Conserved strings in a cluster–Ising model on an open chain of three sites

Each site has a spin ½ with Pauli matrices X, Y, Z, and a string is a product of these. Find the lowest eigenvalue E₀, and the next, of
  (a) H = −X₁Z₂ − 2Z₁X₂Z₃ − Z₂X₃ + X₁X₂ + X₂X₃
  (b) H = −X₁Z₂ − Z₁X₂Z₃ − Z₂X₃ − X₁X₂ − X₂X₃
  (c) H = −4X₁Z₂ − 4Z₁X₂Z₃ − Z₂X₃ + X₁X₂ − 2X₂X₃
  (d) H = −X₁Z₂ − Z₁X₂Z₃ − Z₂X₃ − 2X₁X₂ − 2X₂X₃

Lower bounds are rounded down. Percentages come from the rounded numbers as printed.

(a) A sum Σ aP of mutually anticommuting strings squares to Σ a², so it is at least −√(Σ a²). Splitting the terms into such groups,
  X₁X₂ − X₁Z₂ ≥ −√(1 + 1) = −√2
  X₂X₃ − 2Z₁X₂Z₃ ≥ −√(1 + 4) = −√5
  −Z₂X₃ ≥ −1
and E₀ ≥ −1 − √2 − √5 ≥ −4.6503.

The independent strings q₁ = X₁X₃ and q₂ = Y₁Y₂Z₃ commute with each other and with every term, so each can be set to ±1. Since Z₁X₂Z₃ = q₂·X₁Z₂, Z₂X₃ = q₁·X₁Z₂, X₂X₃ = q₁·X₁X₂,
  H = (−1 − 2q₂ − q₁)X₁Z₂ + (1 + q₁)X₁X₂.
Here X₁Z₂ and X₁X₂ anticommute. In a sector their sum is traceless, and gives a square root with either sign.

Each row is a sector. Its lowest level is the constant, if any, minus the length of each vector of coefficients.
q₁ q₂ | coefficients of X₁Z₂, X₁X₂ | lowest level
+ + | (−4, 2) | −2√5 ≈ −4.472
+ − | (0, 2) | −2
− + | (−2, 0) | −2
− − | (2, 0) | −2

Each choice of the q's and of the roots' signs holds one state. So E₀ = −2√5 ≈ −4.4721, with one state. The next level is −2, and the gap is −2 + 2√5 ≈ 2.4721. The first bound was 4.0% too low.

(b) Grouping the terms,
  −X₁X₂ − X₁Z₂ ≥ −√(1 + 1) = −√2
  −X₂X₃ − Z₂X₃ ≥ −√(1 + 1) = −√2
  −Z₁X₂Z₃ ≥ −1
and E₀ ≥ −1 − 2√2 ≥ −3.8285.

As before,
  H = (−1 − q₂ − q₁)X₁Z₂ + (−1 − q₁)X₁X₂.

q₁ q₂ | coefficients of X₁Z₂, X₁X₂ | lowest level
+ + | (−3, −2) | −√13 ≈ −3.606
+ − | (−1, −2) | −√5 ≈ −2.236
− + | (−1, 0) | −1
− − | (1, 0) | −1

Each choice of the q's and of the roots' signs holds one state. So E₀ = −√13 ≈ −3.6056, with one state. The next level is −√5, and the gap is −√5 + √13 ≈ 1.3695. The first bound was 6.2% too low.

(c) Grouping the terms,
  X₁X₂ − 4X₁Z₂ ≥ −√(1 + 16) = −√17
  −2X₂X₃ − 4Z₁X₂Z₃ ≥ −√(4 + 16) = −2√5
  −Z₂X₃ ≥ −1
and E₀ ≥ −1 − 2√5 − √17 ≥ −9.5953.

As before,
  H = (−4 − 4q₂ − q₁)X₁Z₂ + (1 − 2q₁)X₁X₂.

q₁ q₂ | coefficients of X₁Z₂, X₁X₂ | lowest level
+ + | (−9, −1) | −√82 ≈ −9.055
+ − | (−1, −1) | −√2 ≈ −1.414
− + | (−7, 3) | −√58 ≈ −7.616
− − | (1, 3) | −√10 ≈ −3.162

Each choice of the q's and of the roots' signs holds one state. So E₀ = −√82 ≈ −9.0554, with one state. The next level is −√58, and the gap is −√58 + √82 ≈ 1.4396. The first bound was 6.0% too low.

(d) Grouping the terms,
  −2X₁X₂ − X₁Z₂ ≥ −√(4 + 1) = −√5
  −2X₂X₃ − Z₂X₃ ≥ −√(4 + 1) = −√5
  −Z₁X₂Z₃ ≥ −1
and E₀ ≥ −1 − 2√5 ≥ −5.4722.

As before,
  H = (−1 − q₂ − q₁)X₁Z₂ + (−2 − 2q₁)X₁X₂.

q₁ q₂ | coefficients of X₁Z₂, X₁X₂ | lowest level
+ + | (−3, −4) | −5
+ − | (−1, −4) | −√17 ≈ −4.123
− + | (−1, 0) | −1
− − | (1, 0) | −1

Each choice of the q's and of the roots' signs holds one state. So E₀ = −5, with one state. The next level is −√17, and the gap is 5 − √17 ≈ 0.8769. The first bound was 9.4% too low.